Quantum energy of scalar vibrations on the corner-sharing octahedral lattice with two types of bond at T = 1/4

The infinite corner-sharing octahedral lattice has sites A, B and C in each cell (r₁,r₂,r₃). With a bare letter meaning cell 0, the bonds of type 1 are the translates of A–B(−1,0,0), A–B(0,0,−1), A–C(0,−1,0), A–C(0,0,−1), B–C(1,0,0) and B–C(0,−1,0); those of type 2 are the translates of A–B, A–B(−1,0,−1), A–C, A–C(0,−1,−1), B–C and B–C(1,−1,0). Each site has one displacement u, with mass 1. Bonds have energy ½κ(u − u′)², with κ = 3 on type 1 and 1 on type 2. With ħ and Boltzmann's constant 1, bound W, the excess of the quantum over the classical mean energy per mode.

Bounds are rounded outwards (lower ones down, upper ones up), and the gaps between them come from the printed numbers.

W is the mean of g = T(y coth y − 1), y = 2√x, over the eigenvalues x = ω² of D, the matrix of force constants. As a sum of 2Tx/(x + ν²) over Matsubara frequencies ν, g(x) has derivatives of alternating sign. The largest absolute row sum of D is 32, so x ≤ 32.

Summing the squares in a row of Dᵏ gives the diagonal of D²ᵏ.
D²: 16² + 4×3² + 4×1² = 296; D⁴: 296² + 4×90² + 4×22² + 2×12² + 8×9² + 4×6² + 8×3² + 8×1² = 123112.

For k = 0, 1, …, the moments mₖ = ⟨xᵏ⟩ begin 1, 16, 296, 5904, 123112, 2641296, 57779360, 1281710208. The means of (32 − x)xᵏ begin 16, 216, 3568, 65816, 1298288, 26742112.

A Gauss, Radau or Lobatto rule replaces the spectrum by a few weighted nodes with the same moments up to order K, fixing none, one or both ends of x's range as nodes. The others are the roots of a polynomial that is orthogonal under the weight which vanishes at those ends. The rule integrates a Hermite interpolant of g, whose remainder has one sign, so rules with a node at 0 give lower bounds and the others upper bounds.
K = 1: Lobatto gives (1/2) g(0) + (1/2) g(32), so W ≥ 1.289.
   Gauss gives g(16), so W ≤ 1.751.
K = 2: Radau gives (5/37) g(0) + (32/37) g(37/2), so W ≥ 1.643.
   Radau gives (32/37) g(27/2) + (5/37) g(32) ≈ 1.37264 + 0.34844, so W ≤ 1.722.
K = 3: Lobatto gives (163/1784) g(0) + 0.8446 g(446/27) + (107/1672) g(32) ≈ 0 + 1.505 + 0.165, so W ≥ 1.670.
   Gauss, from the roots of 5x² − 146x + 856, gives 0.39194 g((73 − √1049)/5) + 0.6081 g((73 + √1049)/5) ≈ 0.461 + 1.244, so W ≤ 1.705.
K = 4: Radau, from the roots of 107x² − 3472x + 24749, gives 0.03511 g(0) + 0.45188 g(10.574) + 0.51301 g(21.875) ≈ 0 + 0.6217 + 1.0714, so W ≥ 1.6931.
   Radau, from the roots of 163x² − 4412x + 23213, gives 0.3236 g(7.150) + 0.65861 g(19.917) + 0.01776 g(32) ≈ 0.3518 + 1.3050 + 0.0458, so W ≤ 1.7026.
K = 5: Lobatto, from the roots of 23213x² − 712480x + 4696027, gives 0.02705 g(0) + 0.400505 g(9.58327) + 0.56532 g(21.110) + 0.007124 g(32) ≈ 0 + 0.51980 + 1.15737 + 0.01837, so W ≥ 1.6955.
   Gauss, from the roots of 869x³ − 35744x² + 421347x − 1291904, gives 0.15907 g(4.7775) + 0.42570 g(13.791) + 0.415232 g(22.5637) ≈ 0.13413 + 0.68402 + 0.88239, so W ≤ 1.7006.
K = 6: Radau, from the roots of 161488x³ − 7338837x² + 100898848x − 401167251, gives 0.01410 g(0) + 0.23384 g(6.9587) + 0.38964 g(15.595) + 0.36242 g(22.891) ≈ 0 + 0.2500 + 0.6719 + 0.7764, so W ≥ 1.6983.
   Radau, from the roots of 508092x³ − 19838051x² + 217638112x − 604265581, gives 0.129428 g(4.23209) + 0.405597 g(12.7204) + 0.462876 g(22.0917) + 0.002099 g(32) ≈ 0.10084 + 0.62190 + 0.97208 + 0.00541, so W ≤ 1.7003.

Gaps are relative to the last row's midpoint, W ≈ 1.70, and some odd K are skipped.
K | W ≥ | W ≤ | gap/W
6 | 1.6983 | 1.7003 | 0.12%
7 | 1.6986 | 1.6998 | 0.071%
8 | 1.69923 | 1.69970 | 0.028%
10 | 1.69943 | 1.69957 | 0.0082%
12 | 1.699489 | 1.699522 | 0.0019%
14 | 1.6995021 | 1.6995110 | 0.00052%
16 | 1.6995056 | 1.6995081 | 0.00015%
These rules and 16 exact moments took 0.2 s. The Wigner–Kirkwood series begins 16/3 − 1184/45 + 20992/105 − 7879168/4725 ≈ −1489, with growing terms. Over a range of T, K = 8 gives:
T | W ≥ | W ≤
1 | 1.051244 | 1.051245
1/2 | 1.455792 | 1.455812
1/4 | 1.69923 | 1.69970
1/8 | 1.8232 | 1.8246
1/16 | 1.8853 | 1.8871

Taking diagonal elements on B alone, with moments 1, 16, 296, 5904, 123112, 2641296, …, bounds its kinetic energy per coordinate: 0.9747528 ≤ ⟨p²/2m⟩ ≤ 0.9747541, where classically it is 1/8.